A Landau-level droplet of ten bosons at L = 19 with Gaussian repulsion: bounds from smaller clusters

Ten bosons in the plane are restricted to one Landau level, with orbitals of angular momentum 0, 1, 2, … and total angular momentum L = 19, which leaves 423 states. A pair of relative angular momentum m (even) has the energy V_m = (3/4)^m, as for a Gaussian potential in the lowest level. Bound the least interaction energy E.

Bounds are rounded outwards (lower ones down, upper ones up), the certificate's constant down, and the first term of each S(x) up. Gaps come from the printed numbers.

The energy is Σ V_m n_m, where n_m ≥ 0 is the mean number of pairs with that m, so conditions on the n_m bound it from below. The m of the 45 pairs sum to 10/2 times the part of L that isn't in the centre of mass, so Σ m n_m ≤ 10·19/2 = 95, a mean m ≤ 19/9. The optimum, on the convex hull of V_m, is n₂ = 42.5 and n₄ = 2.5, with V₂ = 9/16 and V₄ = 81/256, so E ≥ 42.5·(9/16) + 2.5·(81/256) → 24.69.

The guiding-centre structure factor at wave number √x is a mean square. Averaged over directions, that says S(x) = 5 exp(x/2) + Σ n_m L_m(x) ≥ 0, with Laguerre's L_m. With the first term rounded up, that optimum has S(1.5) ≈ 10.59 + 42.5·(−0.875) + 2.5·(−0.289) ≈ −27.3. Imposing it at 19 points up to x = 5 gives 26.92, at n₀ ≈ 11.65, n₂ ≈ 19.19 and n₄ ≈ 14.15 (rounded afterwards). The rounded certificate is V_m ≥ 0.8936 − 0.13 m + 0.105 L_m(1.2) for m = 0, 2, …, 18, so E ≥ 45·0.8936 − 0.13·95 − 0.105·9.12 ≥ 26.90. The unrounded certificate, which isn't printed, proves the stronger 26.92.

Clusters give another bound. Let e_k(M) be the least energy of k particles with angular momentum M. Any k of the ten have the same energy per pair as the whole, and a mean internal M ≤ 19(k − 1)/9, so the lower convex hull of e_k over all M ≤ 19 bounds that energy. Only M near the mean are listed, but the hull also takes in the others, bounded by diagonalization or by the hull for k − 1.
k = 3, mean M ≤ 38/9: for M = 0 to 9, e₃ ≥ 3, 3, 2.3437, 2.0156, 1.9028, 1.6823, 1.3439, 1.3439, 1.166, 0.9005. The one internal state at M = 3 has (3 V₀ + 9 V₂)/4. The hull rests on M = 3 and 6, so E ≥ (45/3)·[(16/27)·2.0156 + (11/27)·1.3439] ≥ 26.12.
k = 4, mean M ≤ 19/3: for M = 2 to 11, e₄ ≥ 5.1249, 4.6874, 4.2499, 4.1953, 3.6659, 3.4028, 3.0797, 2.9514, 2.7458, 2.5475. The hull rests on M = 4 and 8, so E ≥ (45/6)·[(5/12)·4.2499 + (7/12)·3.0797] ≥ 26.75.
k = 5, mean M ≤ 76/9: for M = 4 to 13, e₅ ≥ 7.8124, 7.2656, 6.9985, 6.6182, 6.1297, 5.844, 5.4382, 5.2752, 4.9443, 4.6724. The hull rests on M = 8 and 10, so E ≥ (45/10)·[(7/9)·6.1297 + (2/9)·5.4382] ≥ 26.89.
k = 6, mean M ≤ 95/9: for M = 6 to 15, e₆ ≥ 11.0624, 10.8675, 10.2195, 9.7292, 9.275, 8.9368, 8.4221, 8.3215, 7.8809, 7.4723. The hull rests on M = 10 and 12, so E ≥ (45/15)·[(13/18)·9.275 + (5/18)·8.4221] ≥ 27.11.
k = 7, mean M ≤ 38/3: for M = 8 to 17, e₇ ≥ 15.3252, 14.7031, 14.0692, 13.6018, 13.0345, 12.634, 12.0487, 11.805, 11.4346, 10.9917. The hull rests on M = 12 and 14, so E ≥ (45/21)·[(2/3)·13.0345 + (1/3)·12.0487] ≥ 27.22.
k = 8, mean M ≤ 133/9: for M = 10 to 19, e₈ ≥ 19.9231, 19.2163, 18.6366, 18.0948, 17.4247, 16.9799, 16.3077, 16.0807, 15.5745, 15.0806. The hull rests on M = 14 and 16, so E ≥ (45/28)·[(11/18)·17.4247 + (7/18)·16.3077] ≥ 27.30.

From above, the best single configuration, in the orbitals 1⁷ 4³ (exponents are occupations), has n₀, n₂, …, n₁₄ ≈ 17.88, 13.59, 12.23, 0.47, 0.82, 0, 0, 0 and, from all its unrounded n_m, E ≤ 29.57. Diagonalization gives 14.61, 14.02, 15.66, 0.69, 0.02, 0.0002, 9×10⁻⁷, 3×10⁻⁹ and E ≤ 27.58.
bound | largest matrix | E ≥ | gap/27.58 | time
pairs | 1 | 24.69 | 10% | –
pairs and S(x) | 1 | 26.92 | 2.4% | 3 ms
k = 3 | 12 | 26.12 | 5.3% | 6 ms
k = 4 | 27 | 26.75 | 3.0% | 6 ms
k = 5 | 57 | 26.89 | 2.5% | 8 ms
k = 6 | 110 | 27.11 | 1.7% | 10 ms
k = 7 | 300 | 27.22 | 1.3% | 40 ms
k = 8 | 352 | 27.30 | 1.0% | 50 ms

For L = 16 to 21, the best of these methods, rerun at each L, put E in [29.49, 29.61], [28.74, 28.95], [28.00, 28.13], [27.30, 27.58], [26.60, 26.73], [25.98, 26.47]. So it falls strictly on reaching L = 17, 18, 19, 20 and 21, where the lowest state can't be a centre-of-mass excitation.